Bounds on the lowest ²Σ⁺ and ⁴Σ⁺ levels of three electrons on charges 3/2, 1 and 1 (line, R = 2.5 bohr)

Three electrons move in the continuum around fixed point charges: X(1), X(2) and X(3) lie on a line in that order, with spacing R, where R = 2.5. In atomic units Ĥ = h₁ + h₂ + h₃ + 1/r₁₂ + 1/r₁₃ + 1/r₂₃, with h = −∇²/2 − (3/2)/r_X(1) − 1/r_X(2) − 1/r_X(3). Energies omit the Coulomb energy among the centres, 1/2.5 + (3/2)/2.5 + (3/2)/5 = 1.3. The point group is C∞v, of whose rotations about the z axis only multiples of 45° are used to sort the states. In each of the sectors ²Σ⁺ (totally symmetric) and ⁴Σ⁺, the levels are E₀ ≤ E₁ ≤ …, with each multiplet counted once. Enclose E₀.

Bounds are rounded outwards (lower ones and ρ down, upper ones up). Percentage gaps come from the printed numbers.

The simplest bound unites the centres. With the hydrogen-like g_A = −∇²/2 − 3.5/r_A, h = (3/7)g_X(1) + (2/7)g_X(2) + (2/7)g_X(3), so dropping the repulsion and filling each g's shells gives at least −13.78125 for doublets (1s² 2s) and −9.1875 for quartets (1s 2s 2p). The states of h below −0.278 are counted by the eigenvalues above 1 of its Birman–Schwinger kernel. Expanding that in 1518 Sturmians, with a bound on the rest, shows that eigenvalue number 32 is at most 0.981, so there are only 31: 11×σ + 6×π + 3×δ + φ. Gaussian orbitals |i⟩ approximate those, and 2×π + 3×σ more allow for correlation. Bounds on their residuals prove h ≥ Σ eᵢ|i⟩⟨i| − 0.278(1 − P), where P projects on all 38. These are the main ones used below, with their radius about the centre of charge, their mean inverse distance from each kind of centre (which shows where they sit) and their e:

orbital | √⟨r²⟩ | ⟨1/r_X(1)⟩ | ⟨1/r_X(2)⟩ | ⟨1/r_X(3)⟩ | e
1σ | 2.18 | 1.35 | 0.52 | 0.23 | −1.7626
2σ | 2.00 | 0.51 | 0.92 | 0.53 | −1.4159
3σ | 2.92 | 0.33 | 0.57 | 0.92 | −1.0762
1π | 2.85 | 0.39 | 0.43 | 0.27 | −0.8475
4σ | 4.0 | 0.38 | 0.33 | 0.22 | −0.6900
5σ | 4.3 | 0.38 | 0.36 | 0.25 | −0.6116
1δ | 4.3 | 0.25 | 0.27 | 0.22 | −0.5143
6σ | 4.1 | 0.35 | 0.33 | 0.38 | −0.5112
1φ | 6.4 | 0.17 | 0.18 | 0.16 | −0.3346

Without repulsion a configuration has its bare energy, the sum of its e. Bazley's projection restores part of the repulsion: by Cauchy–Schwarz, 1/r₁₂ is at least the operator that is (Q r₁₂ Q)⁻¹ on a set Q of orbital pairs and 0 elsewhere. One use of it is to split Ĥ into pairs, as half the sum of hᵢ + hⱼ + 2/rᵢⱼ. Each term is then above −2.591 (³Σ⁺) as a triplet and −2.607 (¹Σ⁺) as a singlet. That gives (3/4)(−2.591 − 2.607) ≥ −3.899 for doublets, which have on average 3/2 pairs of each kind, and (3/2)(−2.591) ≥ −3.887 for quartets, whose three pairs are all triplets. With the three projected repulsions kept together, a state with an electron outside P is only known to lie above the other two electrons' bound plus that electron's −0.278. That is a ceiling on the bounds, at −2.939 − 0.278 = −3.217 for doublets and −2.861 − 0.278 = −3.139 for quartets. With all pairs in Q, the sectors with the lowest bounds are:

sector | lowest configuration | bare | configurations | E₀ ≥
²Σ⁺ | (1σ)² 2σ | −1.7626 − 1.7626 − 1.4159 = −4.9411 | 2189 | −3.634
²Π | (1σ)² 1π | −1.7626 − 1.7626 − 0.8475 = −4.3727 | 3086 | ceiling
²Δ | (1σ)² 1δ | −1.7626 − 1.7626 − 0.5143 = −4.0395 | 2243 | ceiling
²Φ | (1σ)² 1φ | −1.7626 − 1.7626 − 0.3346 = −3.8598 | 1483 | ceiling
²Σ⁻ | 1σ (1π)² | −1.7626 − 0.8475 − 0.8475 = −3.4576 | 1279 | ceiling
⁴Σ⁺ | 1σ 2σ 3σ | −1.7626 − 1.4159 − 1.0762 = −4.2547 | 906 | −3.327
⁴Π | 1σ 2σ 1π | −1.7626 − 1.4159 − 0.8475 = −4.0260 | 1444 | ceiling
⁴Δ | 1σ 2σ 1δ | −1.7626 − 1.4159 − 0.5143 = −3.6928 | 1030 | ceiling
⁴Φ | 1σ 2σ 1φ | −1.7626 − 1.4159 − 0.3346 = −3.5131 | 674 | ceiling
⁴Σ⁻ | 1σ (1π)² | −1.7626 − 0.8475 − 0.8475 = −3.4576 | 710 | ceiling

The next bare energies in ²Σ⁺ are (1σ)² 3σ at −4.6014, 1σ (2σ)² at −4.5944 and 1σ 2σ 3σ at −4.2547. The next bare energies in ⁴Σ⁺ are 1σ 2σ 4σ at −3.8685, 1σ 2σ 5σ at −3.7901 and 1σ 2σ 6σ at −3.6897. With Q limited to pairs of the lowest orbitals (18 s in all), the ceiling and the first two levels' bounds are:

orbitals | ²Σ⁺ ceiling | E₀ ≥ | E₁ ≥ | ⁴Σ⁺ ceiling | E₀ ≥ | E₁ ≥
2 | −3.245 | −4.043 | −3.951 | −3.153 | −3.951 | −3.565
3 | −3.242 | −3.682 | −3.654 | −3.148 | −3.560 | −3.482
5 | −3.240 | −3.680 | −3.652 | −3.148 | −3.560 | −3.482
8 | −3.234 | −3.673 | −3.568 | −3.147 | −3.480 | −3.380
12 | −3.232 | −3.666 | −3.488 | −3.144 | −3.349 | −3.343
18 | −3.230 | −3.663 | −3.485 | −3.143 | −3.346 | −3.210
31 | −3.229 | −3.660 | −3.481 | −3.143 | −3.341 | ceiling
34 | −3.221 | −3.645 | −3.476 | −3.141 | −3.337 | ceiling
38 | −3.217 | −3.634 | −3.465 | −3.139 | −3.327 | ceiling

For a normalized ψ of K symmetrized correlated Gaussians, λ = ⟨Ĥ⟩ is an upper bound and r = (Ĥ − λ)ψ is the residual. If λ < ρ ≤ E₁, then (Ĥ − E₀)(Ĥ − ρ) ≥ 0, which gives Temple's E₀ ≥ λ − ‖r‖²/(ρ − λ). Even with half its kinetic energy, h is certified to stay above −3.3. So with T the electrons' kinetic energy and any s > 0, Ĥ + c ≥ (T + s)/2 for c = 9.9 + s/2. Dividing the product by Ĥ + c discounts the residual's short wavelengths, and gives the weighted bound E₀ ≥ λ − μ(ρ + c)/(ρ − λ) for a certified μ ≥ 2⟨r|(T + s)⁻¹|r⟩. Both norms are rounded up far enough to cover the rounding of λ.

²Σ⁺ has ρ = −3.465, s = 2 and c = 10.9:

K | λ | ‖r‖² | μ | Temple's bound | weighted bound | seconds
4 | −3.486 | 2.12 | 0.145 | −104.5 | −54.823 | 0.1
8 | −3.539 | 1.75 | 0.0852 | −27.2 | −12.100 | 0.2
16 | −3.571 | 1.31 | 0.0383 | −16.0 | −6.258 | 0.5
32 | −3.586 | 0.848 | 0.0175 | −10.60 | −4.662 | 1.3
64 | −3.594 | 0.556 | 0.00567 | −7.91 | −3.921 | 4.8
128 | −3.5964 | 0.306 | 0.00157 | −5.93 | −3.6853 | 18
256 | −3.5970 | 0.153 | 0.000350 | −4.76 | −3.6168 | 71

In the last row ρ − λ = 0.1320, so the weighted bound subtracts 0.000350·7.435/0.1320 ≤ 0.0198.

⁴Σ⁺ has ρ = −3.139, s = 2 and c = 10.9:

K | λ | ‖r‖² | μ | Temple's bound | weighted bound | seconds
4 | −3.230 | 2.17 | 0.119 | −27.1 | −13.379 | 0.09
8 | −3.274 | 1.52 | 0.0488 | −14.6 | −6.080 | 0.2
16 | −3.295 | 1.20 | 0.0250 | −10.99 | −4.539 | 0.5
32 | −3.305 | 0.655 | 0.00932 | −7.26 | −3.741 | 1.5
64 | −3.309 | 0.406 | 0.00263 | −5.70 | −3.430 | 5.2
128 | −3.3107 | 0.239 | 0.000635 | −4.71 | −3.3395 | 19
256 | −3.31103 | 0.0963 | 0.000137 | −3.871 | −3.31722 | 93

In the last row ρ − λ = 0.17203, so the weighted bound subtracts 0.000137·7.761/0.17203 ≤ 0.00619.

Here are the lower bounds together. In brackets is each one's gap to the best upper bound, relative to the ionization energy (the ion's ground energy, from a separate trial function, less this level's upper bound: −2.927 + 3.597 = 0.670 for ²Σ⁺) and the mean electron repulsion (0.899 for ⁴Σ⁺).

method | ²Σ⁺ | ⁴Σ⁺
united centres | −13.782 (1520%) | −9.188 (654%)
bare | −4.9411 (201%) | −4.2547 (105%)
pairs | −3.899 (45%) | −3.887 (64%)
Bazley, 38 orbitals | −3.634 (5.5%) | −3.327 (1.8%)
Temple | −4.76 (174%) | −3.871 (62%)
weighted | −3.6168 (3.0%) | −3.31722 (0.69%)
E₀ ∈ | [−3.6168, −3.5970] | [−3.31722, −3.31103]

⁴Σ⁺ − ²Σ⁺ is in [0.27978, 0.30577], and the first row whose bound on ⁴Σ⁺ proves that order is "Bazley, 38 orbitals". Adding 1.3 for the centres puts ²Σ⁺ below −2.297, at least 0.172 below separated centres with one 1s electron on a charge 3/2, one 1s electron on a charge 1 and one 1s electron on another charge 1 (−9/8 − 1/2 − 1/2 = −2.125), which is not the only way to break up. Adding 1.3 for the centres puts ⁴Σ⁺ above −2.018, at least 0.107 above separated centres with one 1s electron on a charge 3/2, one 1s electron on a charge 1 and one 1s electron on another charge 1. The lowest doublet is ²Σ⁺, as the same methods give at least −3.217 in every other sector. The lowest quartet is ⁴Σ⁺, as the same methods give at least −3.139 in every other sector. The last trial functions have these means, which are not bounds (Σ runs over the electrons or their pairs, and equivalent centres are averaged):

state | kinetic energy | r₁₂ | Σ1/rᵢⱼ | Σ1/r_X(1) | Σ1/r_X(2) | Σ1/r_X(3)
²Σ⁺ | 2.033 | 3.63 | 1.104 | 2.429 | 1.664 | 1.426
⁴Σ⁺ | 2.461 | 3.96 | 0.899 | 2.122 | 1.868 | 1.619